Casimir bounds for a Heisenberg magnet in a field on an infinite chain of linked squares

Site i has spin sᵢ and spin vector Sᵢ (ħ = 1). H is the sum of h over all shifts of the site numbers by multiples of 4. Enclose the ground-state energy per cell, e₀, for
  h = 2S₁·S₂ + 2S₁·S₃ + S₂·S₄ + S₃·S₄ + 2S₄·S₅ − (3/2)(S₁ᶻ + S₂ᶻ + S₃ᶻ + S₄ᶻ), with all spins 1/2

Bounds are rounded outwards (lower ones down, upper ones up). Percentages come from the rounded numbers as printed.

Giving each term its own lowest eigenvalue, e₀ ≥ −9. Larger blocks can do better, and the addition of angular momenta solves some of them. Translates of a term count as the same term.

If the spins of two groups of sites add up to p ≥ q, the scalar product of their spin vectors is at least −q(p + 1). Two groups of sites whose spins add up to p and q have, at total spin S, a scalar product of at least [S(S+1) − p(p+1) − q(q+1)]/2. When a block's field μ equals one of its allowed values of S, S(S+1)/2 − μS is least there. Allowing single bonds to take shares of the field, write h as the sum of the left sides in
  2S₅·S₄ ≥ −2·(1/2)·(3/2) = −3/2
  (3/2)S₁·S₂ ≥ −(3/2)·(1/2)·(3/2) = −9/8
  (1/2)[S₁·S₂ − (S₁ + S₂)ᶻ] ≥ (1/2)[(2 − 2·(3/4))/2 − 1] = −3/8
  S₁·S₃ ≥ −(1/2)·(3/2) = −3/4
  S₁·S₃ − (S₁ + S₃)ᶻ ≥ (2 − 2·(3/4))/2 − 1 = −3/4
  S₂·S₄ − (S₂ + S₄)ᶻ ≥ −3/4
  (1/2)S₃·S₄ ≥ −(1/2)·(1/2)·(3/2) = −3/8
  (1/2)[S₃·S₄ − (S₃ + S₄)ᶻ] ≥ −3/8
The shared terms add up: 3/2 + 1/2 = 2 for S₁·S₂; −1/2 − 1 = −3/2 for S₁ᶻ, S₂ᶻ; 1 + 1 = 2 for S₁·S₃; −1 − 1/2 = −3/2 for S₃ᶻ, S₄ᶻ; 1/2 + 1/2 = 1 for S₃·S₄. So e₀ ≥ −6.

Allowing stars (a site with some of its neighbours), write h as the sum of the left sides in
  (3/10)[S₅·S₄ − (S₄ + S₅)ᶻ] ≥ (3/10)[(2 − 2·(3/4))/2 − 1] = −9/40
  (3/5)[S₁·S₂ − (S₁ + S₂)ᶻ] ≥ (3/5)[(2 − 2·(3/4))/2 − 1] = −9/20
  (3/5)[S₁·S₃ − (S₁ + S₃)ᶻ] ≥ −9/20
  (3/10)[S₂·S₄ − (S₂ + S₄)ᶻ] ≥ −9/40
  (3/10)[S₃·S₄ − (S₃ + S₄)ᶻ] ≥ −9/40
  (7/5)S₅·(S₄ + S₆ + S₇) ≥ −(7/5)·(1/2)·(5/2) = −7/4
  (2/5)[S₄·(S₂ + S₃) − (3/2)(S₂ + S₃ + S₄)ᶻ] ≥ (2/5)[(15/4 − 3/4 − 2)/2 − 9/4] = −7/10
  (3/10)S₄·(S₂ + S₃ + S₅) ≥ −(3/10)·(1/2)·(5/2) = −3/8
Here 3/10 + 7/5 + 3/10 = 2 for S₄·S₅; −3/10 − 3/5 − 3/5 = −3/2 for S₁ᶻ; −3/10 − 3/10 − 3/10 − (2/5)·(3/2) = −3/2 for S₄ᶻ; 3/5 + 7/5 = 2 for S₁·S₂, S₁·S₃; −3/5 − 3/10 − (2/5)·(3/2) = −3/2 for S₂ᶻ, S₃ᶻ; 3/10 + 2/5 + 3/10 = 1 for S₂·S₄, S₃·S₄. So e₀ ≥ −22/5 = −4.4.

Allowing bipartite blocks (two groups with every bond between them), write h as the sum of the left sides in
  (6/11)[S₅·S₄ − (S₄ + S₅)ᶻ] ≥ (6/11)[(2 − 2·(3/4))/2 − 1] = −9/22
  (4/11)[S₁·(S₂ + S₃) − (3/2)(S₁ + S₂ + S₃)ᶻ] ≥ (4/11)[(15/4 − 3/4 − 2)/2 − 9/4] = −7/11
  (27/22)S₅·(S₄ + S₆ + S₇) ≥ −(27/22)·(1/2)·(5/2) = −135/88
  (4/11)[S₄·(S₂ + S₃) − (3/2)(S₂ + S₃ + S₄)ᶻ] ≥ −7/11
  (5/22)S₄·(S₂ + S₃ + S₅) ≥ −(5/22)·(1/2)·(5/2) = −25/88
  (9/22)[(S₁ + S₄)·(S₂ + S₃) − (S₁ + S₂ + S₃ + S₄)ᶻ] ≥ (9/22)[(2 − 2·2)/2 − 1] = −9/11
Here 6/11 + 27/22 + 5/22 = 2 for S₄·S₅; −6/11 − (4/11)·(3/2) − 9/22 = −3/2 for S₁ᶻ, S₄ᶻ; 4/11 + 27/22 + 9/22 = 2 for S₁·S₂, S₁·S₃; −(4/11)·(3/2) − (4/11)·(3/2) − 9/22 = −3/2 for S₂ᶻ, S₃ᶻ; 4/11 + 5/22 + 9/22 = 1 for S₂·S₄, S₃·S₄. So e₀ ≥ −95/22 ≥ −4.3182.

For an upper bound, take the state, repeated every four sites, with
  S₄ + S₆ + S₇ (spin 3/2) and S₅ coupled to spin 1 up, with scalar product −5/4 and ⟨S₄ᶻ⟩ = ⟨S₆ᶻ⟩ = ⟨S₇ᶻ⟩ = 5/12, ⟨S₅ᶻ⟩ = −1/4
In a group of sites at its largest spin p, Sᵢ acts as sᵢ/p times the group's spin, and an inner bond gives sᵢsⱼ. The moments follow from a rule: if spins p and q are coupled to total spin S with Sᶻ = S, the first has the mean z component [S(S+1) + p(p+1) − q(q+1)]/(2S + 2). A bond between separate factors of the state gives ⟨Sᵢᶻ⟩⟨Sⱼᶻ⟩. This gives ⟨h⟩ = 2·(−5/12) + 2·(−5/12) + (5/12)·(5/12) + (5/12)·(5/12) + 2·(−5/12) − 3/2 = −263/72 ≤ −3.6527.

Hence −4.3182 ≤ e₀ ≤ −3.6527, a gap of 18% of the trial energy's depth below the spectrum's mean (at 0). A ring of 12 sites gives −3.712 (uncertified).